# One sum-of-squares proof for a whole range of a parameter: one C–O σ bond and one lone pair of ethynol with its C2–O bond stretched to 1.85 Å

Ethynol (C₂H₂O, SMILES C#CO, with its heavy atoms numbered from the left), with its C2–O bond stretched from 1.30 to 1.85 Å. We keep 4 electrons in 3 atom-centred combinations of RHF/6-31G orbitals, and freeze the other 18. They are 1 = pz(O), 2 = sp(C2→O), 3 = p(O→C2). Only the Coulomb integrals (pp|qq) and the larger exchange integrals (pq|pq) are kept, and the mean field of the others is included in h.

H = Σ h_pq E_pq + ½ Σ (pq|rs) (E_pq E_rs − δ_qr E_ps), where E_pq = a†_p↑ a_q↑ + a†_p↓ a_q↓. It is defined by these rounded integrals, in units of 5 millihartree, with h_pq = h_qp and (pq|rs) = (qp|rs) = (rs|pq). Any others are zero.
h11 = −480, h22 = −331, h33 = −502, h23 = −40
(11|11) = 156, (11|22) = 68, (11|33) = 145, (22|22) = 148, (22|33) = 79, (33|33) = 172
(13|13) = 10

Bounds in tables are rounded outwards, and gaps and percentages come from the printed numbers. Means, estimates and other approximate numbers below are rounded one at a time, so a list of them can miss its exact total in the last digit, and one that shows as zero may just be small.

Write E12 for E_pq with p = 1 and q = 2, n1 = E11, T12 = E12 + E21 and d1 = n1 (n1 − 1)/2. Consider H + λW for 0 ≤ λ ≤ 1, with
W = 40 T23
At λ = 1 this switches off the hopping between orbitals 2 and 3, as stretching would. Let E(λ) be the lowest energy of 4 electrons in a singlet with the symmetry of the configurations below, which H and W don't connect to any others. Bounds on a grid of values give only the chords between them. The aim is a curved lower bound for every λ at once, by interpolating between sums of squares for the two ends.

## The matrices

Use these orthogonal configurations, where |2↑↓⟩ means a†_1↑ a†_1↓ a†_2↑ a†_3↓ acting on the vacuum, and so on:
φ1 = |220⟩
φ2 = |2↑↓⟩ − |2↓↑⟩
φ3 = |202⟩
φ4 = |022⟩
Their squared norms form the diagonal matrix G = (1, 2, 1, 1). Measure all energies from −1142. The lower triangle of ⟨φi|H + 1142|φj⟩, which we now call H, is
φ1: 96
φ2: −80, 0
φ3: 0, −80, 66
φ4: 10, 0, 0, 112
The nonzero elements of ⟨φi|W|φj⟩, with i ≥ j, are
W21 = 80, W32 = 80

## Upper bounds

Any fixed vector x of coefficients has an energy that is linear in λ, and so gives an upper bound for every λ. Diagonalize numerically at the start, the middle and the end, and scale and round each ground state:
x = (11, 20, 14, −1) gives E(λ) ≤ (−55556 + 80000 λ)/1118 ≈ −49.69 + 71.56 λ
x = (7, 20, 10, −1) gives E(λ) ≤ (−43124 + 54400 λ)/950 ≈ −45.39 + 57.26 λ
x = (0, 1, 0, 0) gives E(λ) ≤ 0

## The two ends, and the chord

A symmetric matrix is a sum of squares if Gaussian elimination meets only positive pivots, since each step completes one square. Take energies just under the computed ones at the ends, and lower them by small margins that are chosen later:
M = H + 49.75 G has pivots of about 146, 56, 0.62 and 60.
N = H + W + 0.04 G has pivots of about 96, 0.080, 66 and 111.
So (1 − λ) M + λ N is a sum of squares too, and E(λ) ≥ −49.75 + 49.71 λ. This says that E is concave. At λ = ½ the chord is about 8.14 below the upper bound, with both rounded outwards as in the table at the end, so there may be room to add κ λ(1 − λ), with κ up to about 32.56.

## Adding a curvature

Multiplying the linear terms by (1 − λ) + λ = 1 gives
(1 − λ) M + λ N − κ λ(1 − λ) G = (1 − λ)² M + λ² N + λ(1 − λ)(M + N − κG).
So it is enough that M + N − κG be positive. But M + N is twice the matrix at λ = ½, measured from the chord, so this allows only about half the room. Here and below, we find the largest κ that works by diagonalizing numerically, and round it down. With κ = 16.18 its pivots are about 226, 39, 0.88 and 13.

## Interpolating inside the squares

The other half is lost because (1 − λ)² M + λ² N doesn't vanish on the ground state at λ. Let A and B be the square roots (G^(−½) M G^(−½))^½ G^½ and (G^(−½) N G^(−½))^½ G^½, so that AᵀA = M and BᵀB = N. A nearly annihilates the first ground state and B the last, so if those states are similar, A and B map a state in between to nearly opposite vectors, and C = (1 − λ) A + λ B nearly annihilates it. For any A and B, the matrix above equals
CᵀC + (1 − λ)² (M − AᵀA) + λ² (N − BᵀB) + λ(1 − λ)(M + N − AᵀB − BᵀA − κG).
To leave room for rounding them to one decimal, use M − 0.03 G and N − 0.03 G under the square roots, and multiply A by 0.9 and B by 0.97. Those multiples of G are the margins. To find them and the two factors, we back off in small steps until M − AᵀA and N − BᵀB are positive. We keep the first choice that works, which need not give the best bound. The rows of A are then
(10.2, −5.1, −0.7, 0.4)
(−3.6, 4.8, −4, 0.1)
(−0.7, −5.6, 8.8, 0)
(0.4, 0.1, 0, 11.4)
and those of B are
(9.5, 0, 0, 0.5)
(0, 0.1, 0, 0)
(0, 0, 7.9, 0)
(0.5, 0, 0, 10.3)

M − AᵀA has pivots of about 28, 11, 0.31 and 11, and N − BᵀB of about 5.5, 0.070, 3.6 and 5.7. The lower triangle of M + N − AᵀB − BᵀA is
φ1: 47.59
φ2: −31.24, 98.62
φ3: 12.18, −35.36, 42.75
φ4: 1.28, 1.51, 0.35, 38.55
Subtracting κG with κ = 18.97 leaves pivots of about 29, 27, 0.28 and 1.6. That is 58% of the room.

## Result

All the pivots' signs were checked in exact arithmetic, so for every λ from 0 to 1 it is proved that, measured from −1142,
E(λ) ≥ −49.75 + 49.71 λ + 18.97 λ(1 − λ).
The table compares this with the best of the three upper bounds, and with diagonalizing in floating point, which isn't part of the proof.

| λ | chord | lower bound | upper bound | computed E |
| --- | --- | --- | --- | --- |
| 0 | −49.75 | −49.75 | −49.69 | −49.71 |
| 0.25 | −37.33 | −33.77 | −31.80 | −32.39 |
| 0.5 | −24.90 | −20.16 | −16.76 | −16.80 |
| 0.75 | −12.47 | −8.92 | −2.44 | −4.82 |
| 1 | −0.04 | −0.04 | 0.00 | 0.00 |

# The same method for one C–O σ bond and one lone pair of ethynol with its C2–O bond stretched to 2.70 Å

Ethynol (C₂H₂O, SMILES C#CO, with its heavy atoms numbered from the left), with its C2–O bond stretched from 1.30 to 2.70 Å. We keep 4 electrons in 3 atom-centred combinations of RHF/6-31G orbitals, and freeze the other 18. They are 1 = pz(O), 2 = sp(C2→O), 3 = p(O→C2). Only the Coulomb integrals (pp|qq) and the larger exchange integrals (pq|pq) are kept, and the mean field of the others is included in h.

H = Σ h_pq E_pq + ½ Σ (pq|rs) (E_pq E_rs − δ_qr E_ps), where E_pq = a†_p↑ a_q↑ + a†_p↓ a_q↓. It is defined by these rounded integrals, in units of 5 millihartree, with h_pq = h_qp and (pq|rs) = (qp|rs) = (rs|pq). Any others are zero.
h11 = −452, h22 = −263, h33 = −446, h23 = −11
(11|11) = 159, (11|22) = 47, (11|33) = 140, (22|22) = 133, (22|33) = 52, (33|33) = 152
(13|13) = 8

Consider H + λW for 0 ≤ λ ≤ 1, with
W = 11 T23
At λ = 1 this switches off the hopping between orbitals 2 and 3, as stretching would. Let E(λ) be the lowest energy of 4 electrons in a singlet with the symmetry of the configurations below, which H and W don't connect to any others.

## The matrices

Use these orthogonal configurations, where |2↑↓⟩ means a†_1↑ a†_1↓ a†_2↑ a†_3↓ acting on the vacuum, and so on:
φ1 = |220⟩
φ2 = |2↑↓⟩ − |2↓↑⟩
φ3 = |202⟩
φ4 = |022⟩
Their squared norms form the diagonal matrix G = (1, 2, 1, 1). Measure all energies from −1036. The lower triangle of ⟨φi|H + 1036|φj⟩, which we now call H, is
φ1: 86
φ2: −22, 0
φ3: 0, −22, 95
φ4: 8, 0, 0, 111
The nonzero elements of ⟨φi|W|φj⟩, with i ≥ j, are
W21 = 22, W32 = 22

## Upper bounds

Diagonalize numerically at the start, the middle and the end, and scale and round each ground state:
x = (12, 50, 11, −1) gives E(λ) ≤ (−26802 + 50600 λ)/5266 ≈ −5.09 + 9.61 λ
x = (3, 25, 3, 0) gives E(λ) ≤ (−4971 + 6600 λ)/1268 ≈ −3.92 + 5.21 λ
x = (0, 1, 0, 0) gives E(λ) ≤ 0

## The two ends, and the chord

Take energies just under the computed ones at the ends, and lower them by small margins that are chosen later:
M = H + 5.12 G has pivots of about 91, 4.9, 1.9 and 76.
N = H + W + 0.03 G has pivots of about 86, 0.060, 95 and 110.
So (1 − λ) M + λ N is a sum of squares too, and E(λ) ≥ −5.12 + 5.09 λ. At λ = ½ the chord is about 1.27 below the upper bound, with both rounded outwards as in the table at the end, so there may be room to add κ λ(1 − λ), with κ up to about 5.08.

## Adding a curvature

Multiplying the linear terms by (1 − λ) + λ = 1 gives
(1 − λ) M + λ N − κ λ(1 − λ) G = (1 − λ)² M + λ² N + λ(1 − λ)(M + N − κG).
So it is enough that M + N − κG be positive. With κ = 2.49 its pivots are about 175, 2.5, 2.8 and 113.

## Interpolating inside the squares

Let A and B be the square roots (G^(−½) M G^(−½))^½ G^½ and (G^(−½) N G^(−½))^½ G^½, so that AᵀA = M and BᵀB = N.
To leave room for rounding them to one decimal, use M − 0.02 G and N − 0.02 G under the square roots, and multiply A by 0.97 and B by 0.97. The rows of A are then
(9.1, −2.2, −0.1, 0.4)
(−1.5, 0.8, −1.5, 0.1)
(−0.1, −2.1, 9.6, 0)
(0.4, 0.1, 0, 10.4)
and those of B are
(9, 0, 0, 0.4)
(0, 0.1, 0, 0)
(0, 0, 9.5, 0)
(0.4, 0, 0, 10.2)

M − AᵀA has pivots of about 5.9, 0.16, 0.31 and 5.4, and N − BᵀB of about 4.9, 0.050, 4.8 and 6.8. The lower triangle of M + N − AᵀB − BᵀA is
φ1: 13.03
φ2: −2.09, 10.14
φ3: 1.85, −1.9, 12.75
φ4: 0.52, −0.15, 0.04, 14.67
Subtracting κG with κ = 4.67 leaves pivots of about 8.4, 0.28, 0.22 and 9.8. That is 92% of the room.

## Result

All the pivots' signs were checked in exact arithmetic, so for every λ from 0 to 1 it is proved that, measured from −1036,
E(λ) ≥ −5.12 + 5.09 λ + 4.67 λ(1 − λ).
The table compares this with the best of the three upper bounds, and with diagonalizing in floating point, which isn't part of the proof.

| λ | chord | lower bound | upper bound | computed E |
| --- | --- | --- | --- | --- |
| 0 | −5.12 | −5.12 | −5.08 | −5.09 |
| 0.25 | −3.85 | −2.98 | −2.68 | −2.93 |
| 0.5 | −2.58 | −1.41 | −1.31 | −1.33 |
| 0.75 | −1.31 | −0.43 | −0.01 | −0.34 |
| 1 | −0.03 | −0.03 | 0.00 | 0.00 |

# The same method for 5 electrons in 4 orbitals of the radical N#C[NH] with its N1–C bond stretched to 1.35 Å

The radical CHN₂ (SMILES N#C[NH], with its heavy atoms numbered from the left), with its N1–C bond stretched from 1.18 to 1.35 Å. It lies in the xy plane. We keep 5 electrons in 4 localized ROHF/6-31G orbitals of the doublet, and freeze the other 16. Filled in the mean field: 1 = σ(N1–C), 2 = π(N1–C). Half filled: 3 = pz(N1). Empty: 4 = σ*(N1–C). Only the repulsion integrals that round to at least 30 millihartree in size are kept, and the mean field of the others is included in h.

H = Σ h_pq E_pq + ½ Σ (pq|rs) (E_pq E_rs − δ_qr E_ps), where E_pq = a†_p↑ a_q↑ + a†_p↓ a_q↓. It is defined by these rounded integrals, in units of 10 millihartree, with h_pq = h_qp and (pq|rs) = (qp|rs) = (rs|pq). Any others are zero.
h11 = −333, h22 = −250, h33 = −246, h44 = −218, h14 = −23
(11|11) = 77, (11|22) = 54, (11|33) = 52, (11|44) = 71, (22|22) = 52, (22|33) = 49, (22|44) = 55, (33|33) = 58, (33|44) = 54, (44|44) = 72
(12|12) = 6, (13|13) = 4, (14|14) = 17, (24|24) = 3, (34|34) = 3
(22|14) = 6, (33|14) = 11, (44|14) = 6

Consider H + λW for 0 ≤ λ ≤ 1, with
W = 15 T14
At λ = 1 this mixes orbitals 1 and 4, as an electric field would. Let E(λ) be the lowest energy of 5 electrons in a doublet with the symmetry of the configurations below, which H and W don't connect to any others.

## The matrices

Use these orthogonal configurations, where |22↑0⟩ means a†_1↑ a†_1↓ a†_2↑ a†_2↓ a†_3↑ acting on the vacuum, and so on:
φ1 = |22↑0⟩
φ2 = |20↑2⟩
φ3 = |↑2↓↑⟩ − |↓2↑↑⟩
φ4 = 2|↑2↑↓⟩ − |↑2↓↑⟩ − |↓2↑↑⟩
φ5 = |02↑2⟩
Their squared norms form the diagonal matrix G = (1, 1, 2, 6, 1). Measure all energies from −881. The lower triangle of ⟨φi|H + 881|φj⟩, which we now call H, is
φ1: 0
φ2: 3, 137
φ3: 0, 0, 228
φ4: 0, 0, 42, 756
φ5: 17, 6, −6, −18, 240
The nonzero elements of ⟨φi|W|φj⟩, with i ≥ j, are
W31 = −15, W41 = −45, W53 = −15, W54 = −45

## Upper bounds

Diagonalize numerically at the start, the middle and the end, and scale and round each ground state:
x = (100, −2, 0, 0, −7) gives E(λ) ≤ (−12524)/10053 ≈ −1.25
x = (50, −1, 1, 1, −3) gives E(λ) ≤ (−1855 − 5640 λ)/2518 ≈ −0.74 − 2.24 λ
x = (100, −2, 5, 5, −5) gives E(λ) ≤ (16368 − 57000 λ)/10229 ≈ 1.60 − 5.57 λ

## The two ends, and the chord

Take energies just under the computed ones at the ends, and lower them by small margins that are chosen later:
M = H + 1.27 G has pivots of about 1.3, 131, 231, 756 and 4.3.
N = H + W + 4 G has pivots of about 4.0, 139, 179, 172 and 9.6.
So (1 − λ) M + λ N is a sum of squares too, and E(λ) ≥ −1.27 − 2.73 λ. At λ = ½ the chord is about 0.79 below the upper bound, with both rounded outwards as in the table at the end, so there may be room to add κ λ(1 − λ), with κ up to about 3.16.

## Adding a curvature

Multiplying the linear terms by (1 − λ) + λ = 1 gives
(1 − λ) M + λ N − κ λ(1 − λ) G = (1 − λ)² M + λ² N + λ(1 − λ)(M + N − κG).
So it is enough that M + N − κG be positive. With κ = 1.49 its pivots are about 3.8, 268, 402, 955 and 2.4.

## Interpolating inside the squares

Let A and B be the square roots (G^(−½) M G^(−½))^½ G^½ and (G^(−½) N G^(−½))^½ G^½, so that AᵀA = M and BᵀB = N.
To leave room for rounding them to one decimal, use M − 0.02 G and N − 0.02 G under the square roots, and multiply A by 0.94 and B by 0.94. The rows of A are then
(0.1, 0.2, 0, 0.1, 1)
(0.2, 11, 0, 0, 0.2)
(0, 0, 14.3, 1.3, −0.1)
(0, 0, 0.7, 25.9, −0.3)
(1, 0.2, −0.2, −0.6, 14.6)
and those of B are
(0.4, 0.2, −1.1, −3.4, 0.9)
(0.2, 11.2, 0, 0.1, 0.2)
(−0.8, 0, 14.4, 1.1, −0.5)
(−1.4, 0, 0.6, 25.9, −0.8)
(0.9, 0.2, −0.7, −2.1, 14.6)

M − AᵀA has pivots of about 0.22, 16, 25, 88 and 0.84, and N − BᵀB of about 0.39, 15, 20, 25 and 1.1. The lower triangle of M + N − AᵀB − BᵀA is
φ1: 3.31
φ2: 1.08, 32.71
φ3: −1.59, 0.4, 53.58
φ4: −4.78, 0.1, 15.15, 197.3
φ5: 5.19, 1.34, −3.43, −9.04, 56.49
Subtracting κG with κ = 2.67 leaves pivots of about 0.64, 28, 44, 143 and 0.53. That is 84% of the room.

## Result

All the pivots' signs were checked in exact arithmetic, so for every λ from 0 to 1 it is proved that, measured from −881,
E(λ) ≥ −1.27 − 2.73 λ + 2.67 λ(1 − λ).
The table compares this with the best of the three upper bounds, and with diagonalizing in floating point, which isn't part of the proof.

| λ | chord | lower bound | upper bound | computed E |
| --- | --- | --- | --- | --- |
| 0 | −1.27 | −1.27 | −1.24 | −1.25 |
| 0.25 | −1.96 | −1.46 | −1.29 | −1.39 |
| 0.5 | −2.64 | −1.97 | −1.85 | −1.89 |
| 0.75 | −3.32 | −2.82 | −2.57 | −2.75 |
| 1 | −4.00 | −4.00 | −3.97 | −3.97 |

# The same method for 5 electrons in 4 orbitals of the radical N#C[NH] with its N1–C bond stretched to 1.75 Å

The radical CHN₂ (SMILES N#C[NH], with its heavy atoms numbered from the left), with its N1–C bond stretched from 1.18 to 1.75 Å. It lies in the xy plane. We keep 5 electrons in 4 localized ROHF/6-31G orbitals of the doublet, and freeze the other 16. Filled in the mean field: 1 = σ(N1–C), 2 = p(N1). Half filled: 3 = pz(N1). Empty: 4 = σ*(N1–C). Only the repulsion integrals that round to at least 30 millihartree in size are kept, and the mean field of the others is included in h.

H = Σ h_pq E_pq + ½ Σ (pq|rs) (E_pq E_rs − δ_qr E_ps), where E_pq = a†_p↑ a_q↑ + a†_p↓ a_q↓. It is defined by these rounded integrals, in units of 10 millihartree, with h_pq = h_qp and (pq|rs) = (qp|rs) = (rs|pq). Any others are zero.
h11 = −254, h22 = −235, h33 = −238, h44 = −229, h14 = −24
(11|11) = 62, (11|22) = 40, (11|33) = 40, (11|44) = 51, (22|22) = 59, (22|33) = 57, (22|44) = 57, (33|33) = 66, (33|44) = 59, (44|44) = 68
(14|14) = 12, (23|23) = 3, (24|24) = 3, (34|34) = 3
(11|14) = −8, (22|14) = 10, (33|14) = 12, (44|14) = 9

Consider H + λW for 0 ≤ λ ≤ 1, with
W = 15 T14
At λ = 1 this mixes orbitals 1 and 4, as an electric field would. Let E(λ) be the lowest energy of 5 electrons in a doublet with the symmetry of the configurations below, which H and W don't connect to any others.

## The matrices

Use these orthogonal configurations, where |22↑0⟩ means a†_1↑ a†_1↓ a†_2↑ a†_2↓ a†_3↑ acting on the vacuum, and so on:
φ1 = |22↑0⟩
φ2 = |20↑2⟩
φ3 = |↑2↓↑⟩ − |↓2↑↑⟩
φ4 = 2|↑2↑↓⟩ − |↑2↓↑⟩ − |↓2↑↑⟩
φ5 = |02↑2⟩
Their squared norms form the diagonal matrix G = (1, 1, 2, 6, 1). Measure all energies from −744. The lower triangle of ⟨φi|H + 744|φj⟩, which we now call H, is
φ1: 0
φ2: 3, 45
φ3: 0, 0, 113
φ4: 0, 0, 27, 429
φ5: 12, 0, −17, −51, 153
The nonzero elements of ⟨φi|W|φj⟩, with i ≥ j, are
W31 = −15, W41 = −45, W53 = −15, W54 = −45

## Upper bounds

Diagonalize numerically at the start, the middle and the end, and scale and round each ground state:
x = (100, −6, −1, −1, −8) gives E(λ) ≤ (−11880 + 11040 λ)/10108 ≈ −1.18 + 1.09 λ
x = (50, −3, 2, 2, −3) gives E(λ) ≤ (482 − 11280 λ)/2550 ≈ 0.19 − 4.42 λ
x = (100, −6, 10, 9, 0) gives E(λ) ≤ (48929 − 111000 λ)/10722 ≈ 4.56 − 10.35 λ

## The two ends, and the chord

Take energies just under the computed ones at the ends, and lower them by small margins that are chosen later:
M = H + 1.2 G has pivots of about 1.2, 39, 115, 430 and 3.3.
N = H + W + 5.81 G has pivots of about 5.8, 49, 85, 2.6 and 133.
So (1 − λ) M + λ N is a sum of squares too, and E(λ) ≥ −1.2 − 4.61 λ. At λ = ½ the chord is about 1.49 below the upper bound, with both rounded outwards as in the table at the end, so there may be room to add κ λ(1 − λ), with κ up to about 5.96.

## Adding a curvature

Multiplying the linear terms by (1 − λ) + λ = 1 gives
(1 − λ) M + λ N − κ λ(1 − λ) G = (1 − λ)² M + λ² N + λ(1 − λ)(M + N − κG).
So it is enough that M + N − κG be positive. With κ = 2.94 its pivots are about 4.1, 85, 173, 237 and 0.21.

## Interpolating inside the squares

Let A and B be the square roots (G^(−½) M G^(−½))^½ G^½ and (G^(−½) N G^(−½))^½ G^½, so that AᵀA = M and BᵀB = N.
To leave room for rounding them to one decimal, use M − 0.02 G and N − 0.02 G under the square roots, and multiply A by 0.9 and B by 0.94. The rows of A are then
(0.1, 0.4, 0.1, 0.2, 0.9)
(0.4, 6.1, 0, 0, 0)
(0.1, 0, 9.6, 1, −0.5)
(0.1, 0, 0.6, 18.6, −0.9)
(0.9, 0, −0.7, −2.2, 11.1)
and those of B are
(0.6, 0.4, −1.5, −4.4, 0.5)
(0.4, 6.7, 0, 0.1, 0)
(−1.1, 0, 10.3, 0.5, −1)
(−1.8, 0, 0.3, 19.3, −1.7)
(0.5, 0, −1.4, −4.2, 11.7)

M − AᵀA has pivots of about 0.20, 7.5, 21, 83 and 2.3, and N − BᵀB of about 0.59, 5.7, 10, 1.8 and 6.2. The lower triangle of M + N − AᵀB − BᵀA is
φ1: 6.25
φ2: 0.6, 14.95
φ3: −2.72, 0.56, 40.24
φ4: −7.24, 1.07, 16.46, 164.38
φ5: 5.43, −0.56, −7.93, −20.54, 48.31
Subtracting κG with κ = 5.27 leaves pivots of about 0.98, 9.3, 22, 75 and 0.81. That is 88% of the room.

## Result

All the pivots' signs were checked in exact arithmetic, so for every λ from 0 to 1 it is proved that, measured from −744,
E(λ) ≥ −1.2 − 4.61 λ + 5.27 λ(1 − λ).
The table compares this with the best of the three upper bounds, and with diagonalizing in floating point, which isn't part of the proof.

| λ | chord | lower bound | upper bound | computed E |
| --- | --- | --- | --- | --- |
| 0 | −1.20 | −1.20 | −1.17 | −1.18 |
| 0.25 | −2.36 | −1.37 | −0.91 | −1.26 |
| 0.5 | −3.51 | −2.19 | −2.02 | −2.03 |
| 0.75 | −4.66 | −3.67 | −3.20 | −3.54 |
| 1 | −5.81 | −5.81 | −5.78 | −5.79 |

# The same method for one C–N π bond and two lone pairs of the thiocyanate ion

The thiocyanate ion (CNS⁻, SMILES N#C[S-]). Bond lengths in Å: N–C 1.16. We keep 6 electrons in 4 localized RHF/6-31G* orbitals, and freeze the other 24. Filled in the mean field: 1 = s(S), 2 = π(N–C), 3 = p(S). Empty: 4 = π*(N–C). Only the repulsion integrals that round to at least 30 millihartree in size are kept, and the mean field of the others is included in h.

H = Σ h_pq E_pq + ½ Σ (pq|rs) (E_pq E_rs − δ_qr E_ps), where E_pq = a†_p↑ a_q↑ + a†_p↓ a_q↓. It is defined by these rounded integrals, in units of 10 millihartree, with h_pq = h_qp and (pq|rs) = (qp|rs) = (rs|pq). Any others are zero.
h11 = −223, h22 = −165, h33 = −185, h44 = −133, h23 = −7, h24 = 13, h34 = −5
(11|11) = 55, (11|22) = 19, (11|33) = 44, (11|44) = 24, (22|22) = 53, (22|33) = 23, (22|44) = 51, (33|33) = 43, (33|44) = 28, (44|44) = 52
(13|13) = 8, (24|24) = 14, (34|34) = 3
(11|24) = −4, (11|34) = 7, (22|24) = 4, (22|34) = −7, (33|24) = −5, (33|34) = 5, (44|34) = −6
(13|14) = 3, (23|24) = −3

Consider H + λW for 0 ≤ λ ≤ 1, with
W = −7(E42² + E24²)
At λ = 1 this switches off the term that moves a pair between orbitals 2 and 4. Let E(λ) be the lowest energy of 6 electrons in a singlet with the symmetry of the configurations below, which H and W don't connect to any others.

## The matrices

Use these orthogonal configurations, where |22↑↓⟩ means a†_1↑ a†_1↓ a†_2↑ a†_2↓ a†_3↑ a†_4↓ acting on the vacuum, and so on:
φ1 = |2220⟩
φ2 = |22↑↓⟩ − |22↓↑⟩
φ3 = |2202⟩
φ4 = |2↑2↓⟩ − |2↓2↑⟩
φ5 = |2↑↓2⟩ − |2↓↑2⟩
φ6 = |2022⟩
φ7 = |0222⟩
Their squared norms form the diagonal matrix G = (1, 2, 1, 2, 2, 1, 1). Measure all energies from −667. The lower triangle of ⟨φi|H + 667|φj⟩, which we now call H, is
φ1: 0
φ2: 0, 100
φ3: 3, −22, 133
φ4: −2, 14, 0, 122
φ5: 0, −8, −14, −8, 180
φ6: 14, 6, 0, −10, −14, 97
φ7: 0, −6, 8, 0, 0, 0, 223
The nonzero elements of ⟨φi|W|φj⟩, with i ≥ j, are
W61 = −14

## Upper bounds

Diagonalize numerically at the start, the middle and the end, and scale and round each ground state:
x = (100, 0, −2, 0, −1, −14, 0) gives E(λ) ≤ (−21124 + 39200 λ)/10202 ≈ −2.07 + 3.84 λ
x = (100, 0, −2, 1, −1, −7, 0) gives E(λ) ≤ (−15709 + 19600 λ)/10057 ≈ −1.56 + 1.95 λ
x = (100, −1, −2, 2, 0, 0, 0) gives E(λ) ≤ (−1024)/10014 ≈ −0.10

## The two ends, and the chord

Take energies just under the computed ones at the ends, and lower them by small margins that are chosen later:
M = H + 2.1 G has pivots of about 2.1, 104, 126, 122, 181, 1.2 and 223.
N = H + W + 0.14 G has pivots of about 0.14, 100, 64, 59, 175, 94 and 222.
So (1 − λ) M + λ N is a sum of squares too, and E(λ) ≥ −2.1 + 1.96 λ. At λ = ½ the chord is about 0.54 below the upper bound, with both rounded outwards as in the table at the end, so there may be room to add κ λ(1 − λ), with κ up to about 2.16.

## Adding a curvature

Multiplying the linear terms by (1 − λ) + λ = 1 gives
(1 − λ) M + λ N − κ λ(1 − λ) G = (1 − λ)² M + λ² N + λ(1 − λ)(M + N − κG).
So it is enough that M + N − κG be positive. With κ = 1.05 its pivots are about 1.2, 202, 227, 226, 356, 1.1 and 425.

## Interpolating inside the squares

Let A and B be the square roots (G^(−½) M G^(−½))^½ G^½ and (G^(−½) N G^(−½))^½ G^½, so that AᵀA = M and BᵀB = N.
To leave room for rounding them to one decimal, use M − 0.02 G and N − 0.03 G under the square roots, and multiply A by 0.9 and B by 0.9. The rows of A are then
(0.2, 0, 0.2, −0.1, 0.1, 1.2, 0)
(0, 9.1, −0.8, 0.6, −0.3, 0.2, −0.2)
(0.2, −1.1, 10.4, 0, −0.6, 0, 0.3)
(−0.1, 0.6, 0, 10.1, −0.3, −0.4, 0)
(0.1, −0.3, −0.4, −0.3, 12.2, −0.5, 0)
(1.2, 0.3, 0, −0.5, −0.7, 8.8, 0)
(0, −0.2, 0.3, 0, 0, 0, 13.5)
and those of B are
(0.1, 0.1, 0.2, −0.2, 0, 0, 0)
(0, 8.9, −0.8, 0.6, −0.3, 0.2, −0.2)
(0.2, −1.1, 10.3, 0, −0.6, 0, 0.3)
(−0.2, 0.6, 0, 9.9, −0.3, −0.4, 0)
(0, −0.3, −0.4, −0.3, 12, −0.5, 0)
(0, 0.3, 0, −0.5, −0.7, 8.8, 0)
(0, −0.2, 0.3, 0, 0, 0, 13.4)

M − AᵀA has pivots of about 0.56, 20, 24, 23, 34, 0.025 and 27, and N − BᵀB of about 0.050, 17, 3.7, 22, 26, 16 and 43. The lower triangle of M + N − AᵀB − BᵀA is
φ1: 2.08
φ2: 0.27, 38.92
φ3: 1.84, −6.97, 52.14
φ4: −0.31, 5.33, 0.78, 47.06
φ5: −0.22, −3.89, −6.4, −3.06, 69.62
φ6: 3.25, 3.18, −0.32, −3.5, −3.7, 40.46
φ7: −0.12, −2.36, 1.4, 0.24, 0.24, 0.08, 86.18
Subtracting κG with κ = 1.73 leaves pivots of about 0.35, 35, 39, 42, 65, 0.56 and 78. That is 80% of the room.

## Result

All the pivots' signs were checked in exact arithmetic, so for every λ from 0 to 1 it is proved that, measured from −667,
E(λ) ≥ −2.1 + 1.96 λ + 1.73 λ(1 − λ).
The table compares this with the best of the three upper bounds, and with diagonalizing in floating point, which isn't part of the proof.

| λ | chord | lower bound | upper bound | computed E |
| --- | --- | --- | --- | --- |
| 0 | −2.10 | −2.10 | −2.07 | −2.08 |
| 0.25 | −1.61 | −1.29 | −1.10 | −1.21 |
| 0.5 | −1.12 | −0.69 | −0.58 | −0.59 |
| 0.75 | −0.63 | −0.31 | −0.10 | −0.22 |
| 1 | −0.14 | −0.14 | −0.10 | −0.11 |

# The same method for the out-of-plane π electrons of the cyanomethyl radical with its C1–H5 bond stretched to 1.95 Å

The cyanomethyl radical (C₂H₂N, SMILES [CH2]C#N, with its heavy atoms numbered from the left), with its C1–H5 bond stretched from 1.07 to 1.95 Å. Bond lengths in Å: C2–N 1.16. We keep 3 electrons in 3 localized ROHF/6-31G orbitals of the doublet, and freeze the other 18. Filled in the mean field: 1 = π(C2–N). Half filled: 2 = p(C1) − p(N). Empty: 3 = π*(C2–N). Only the repulsion integrals that round to at least 20 millihartree in size are kept, and the mean field of the others is included in h.

H = Σ h_pq E_pq + ½ Σ (pq|rs) (E_pq E_rs − δ_qr E_ps), where E_pq = a†_p↑ a_q↑ + a†_p↓ a_q↓. It is defined by these rounded integrals, in units of 10 millihartree, with h_pq = h_qp and (pq|rs) = (qp|rs) = (rs|pq). Any others are zero.
h11 = −129, h22 = −98, h33 = −83, h12 = −1, h13 = −3, h23 = −8
(11|11) = 49, (11|22) = 31, (11|33) = 50, (22|22) = 49, (22|33) = 34, (33|33) = 52
(12|12) = 6, (13|13) = 13, (23|23) = 7
(11|12) = −5, (11|23) = 7, (22|12) = 6, (22|23) = −8, (33|12) = −4, (33|13) = 2, (33|23) = 6
(12|13) = 5, (12|23) = −6, (13|23) = −3

Consider H + λW for 0 ≤ λ ≤ 1, with
W = −129.5 − 52 n1 − 17.5 n2 + 34.5 n3 − 3 T12 − 3 T23 − H
At λ = 1 this replaces H by its spin-averaged Fock operator, with a constant that keeps the mean-field energy fixed. Perturbation theory follows this path backwards, starting at λ = 1 and switching the correlation on. Let E(λ) be the lowest energy of 3 electrons in a doublet.

## The matrices

Use these orthogonal configurations, where |2↑0⟩ means a†_1↑ a†_1↓ a†_2↑ acting on the vacuum, and so on:
φ1 = |2↑0⟩
φ2 = |20↑⟩
φ3 = |↑20⟩
φ4 = |↑↓↑⟩ − |↓↑↑⟩
φ5 = 2|↑↑↓⟩ − |↑↓↑⟩ − |↓↑↑⟩
φ6 = |↑02⟩
φ7 = |02↑⟩
φ8 = |0↑2⟩
Their squared norms form the diagonal matrix G = (1, 1, 1, 2, 6, 1, 1, 1). Measure all energies from −251. The lower triangle of ⟨φi|H + 251|φj⟩, which we now call H, is
φ1: 0
φ2: 1, 46
φ3: 0, 6, 31
φ4: −9, −17, 19, 104
φ5: 9, 9, −27, 18, 360
φ6: 3, 1, 7, −10, 0, 95
φ7: −5, 6, 3, 5, −9, 6, 82
φ8: 13, −5, 3, 7, −15, −6, 10, 100
and that of ⟨φi|W|φj⟩ is
φ1: 0
φ2: −4, 6
φ3: 3, −6, 3.5
φ4: 9, 11, −16, 69
φ5: −9, −9, 18, −18, 159
φ6: −3, −1, −7, 13, −9, 43.5
φ7: 5, −6, −3, −11, 9, −6, 39
φ8: −13, 5, −3, −7, 15, 3, −7, 73

## Upper bounds

Diagonalize numerically at the start, the middle and the end, and scale and round each ground state:
x = (100, 1, −8, 11, −4, −3, 7, −14) gives E(λ) ≤ (−38079 + 101845.5 λ)/10657 ≈ −3.57 + 9.56 λ
x = (100, 3, −7, 4, −1, −1, 3, −5) gives E(λ) ≤ (−20148 + 24402 λ)/10131 ≈ −1.99 + 2.41 λ
x = (50, 3, −4, 0, 0, 0, 0, 0) gives E(λ) ≤ (1066 − 2146 λ)/2525 ≈ 0.42 − 0.85 λ

## The two ends, and the chord

Take energies just under the computed ones at the ends, and lower them by small margins that are chosen later:
M = H + 3.63 G has pivots of about 3.6, 49, 34, 72, 287, 94, 76 and 2.6.
N = H + W + 0.46 G has pivots of about 0.46, 33, 3.8, 161, 499, 139, 121 and 173.
So (1 − λ) M + λ N is a sum of squares too, and E(λ) ≥ −3.63 + 3.17 λ. At λ = ½ the chord is about 1.27 below the upper bound, with both rounded outwards as in the table at the end, so there may be room to add κ λ(1 − λ), with κ up to about 5.08.

## Adding a curvature

Multiplying the linear terms by (1 − λ) + λ = 1 gives
(1 − λ) M + λ N − κ λ(1 − λ) G = (1 − λ)² M + λ² N + λ(1 − λ)(M + N − κG).
So it is enough that M + N − κG be positive. With κ = 2.49 its pivots are about 1.6, 97, 60, 188, 715, 227, 173 and 2.7.

## Interpolating inside the squares

Let A and B be the square roots (G^(−½) M G^(−½))^½ G^½ and (G^(−½) N G^(−½))^½ G^½, so that AᵀA = M and BᵀB = N.
To leave room for rounding them to one decimal, use M − 0.05 G and N − 0.02 G under the square roots, and multiply A by 0.9 and B by 0.97. The rows of A are then
(0.4, 0.1, 0.2, −1.2, 1.2, 0.3, −0.5, 1.2)
(0.1, 6.2, 0.5, −1.1, 0.7, 0, 0.4, −0.3)
(0.2, 0.5, 5.1, 1.5, −1.9, 0.4, 0.1, 0.1)
(−0.8, −0.8, 1, 9.2, 1, −0.4, 0.2, 0.3)
(0.5, 0.3, −0.8, 0.6, 17.4, 0, −0.2, −0.3)
(0.3, 0, 0.4, −0.5, 0, 8.9, 0.3, −0.3)
(−0.5, 0.4, 0.1, 0.3, −0.4, 0.3, 8.3, 0.5)
(1.2, −0.3, 0.1, 0.4, −0.8, −0.3, 0.5, 9)
and those of B are
(0.1, −0.4, 0.5, 0, 0, 0, 0, 0)
(−0.4, 7, 0, −0.4, 0, 0, 0, 0)
(0.5, 0, 5.7, 0.2, −0.6, 0, 0, 0)
(0, −0.2, 0.1, 12.8, 0, 0.1, −0.2, 0)
(0, 0, −0.2, 0, 22.1, −0.2, 0, 0)
(0, 0, 0, 0.1, −0.4, 11.4, 0, −0.1)
(0, 0, 0, −0.3, 0, 0, 10.7, 0.1)
(0, 0, 0, 0, 0, −0.1, 0.1, 12.8)

M − AᵀA has pivots of about 0.75, 9.9, 6.3, 13, 55, 18, 13 and 0.92, and N − BᵀB of about 0.040, 2.6, 1.8, 5.5, 23, 8.8, 6.9 and 9.5. The lower triangle of M + N − AᵀB − BᵀA is
φ1: 3.89
φ2: −0.48, 15.05
φ3: −0.53, 0.02, 10.73
φ4: −0.01, −1.2, −0.38, 48.46
φ5: −0.7, −1.55, −1.49, −6.82, 132.18
φ6: −0.35, 1.15, −0.2, 2.18, −1.9, 34.69
φ7: 0.23, −1.37, 1.74, −2.37, 0.16, −0.69, 29.45
φ8: −2.57, 1.44, 0.49, −2, 1.85, −0.07, −0.39, 46.53
Subtracting κG with κ = 3.67 leaves pivots of about 0.22, 10, 5.7, 41, 103, 30, 24 and 1.1. That is 72% of the room.

## Result

All the pivots' signs were checked in exact arithmetic, so for every λ from 0 to 1 it is proved that, measured from −251,
E(λ) ≥ −3.63 + 3.17 λ + 3.67 λ(1 − λ).
The table compares this with the best of the three upper bounds, and with diagonalizing in floating point, which isn't part of the proof.

| λ | chord | lower bound | upper bound | computed E |
| --- | --- | --- | --- | --- |
| 0 | −3.63 | −3.63 | −3.57 | −3.58 |
| 0.25 | −2.84 | −2.15 | −1.38 | −1.76 |
| 0.5 | −2.05 | −1.13 | −0.78 | −0.80 |
| 0.75 | −1.26 | −0.57 | −0.21 | −0.41 |
| 1 | −0.46 | −0.46 | −0.42 | −0.43 |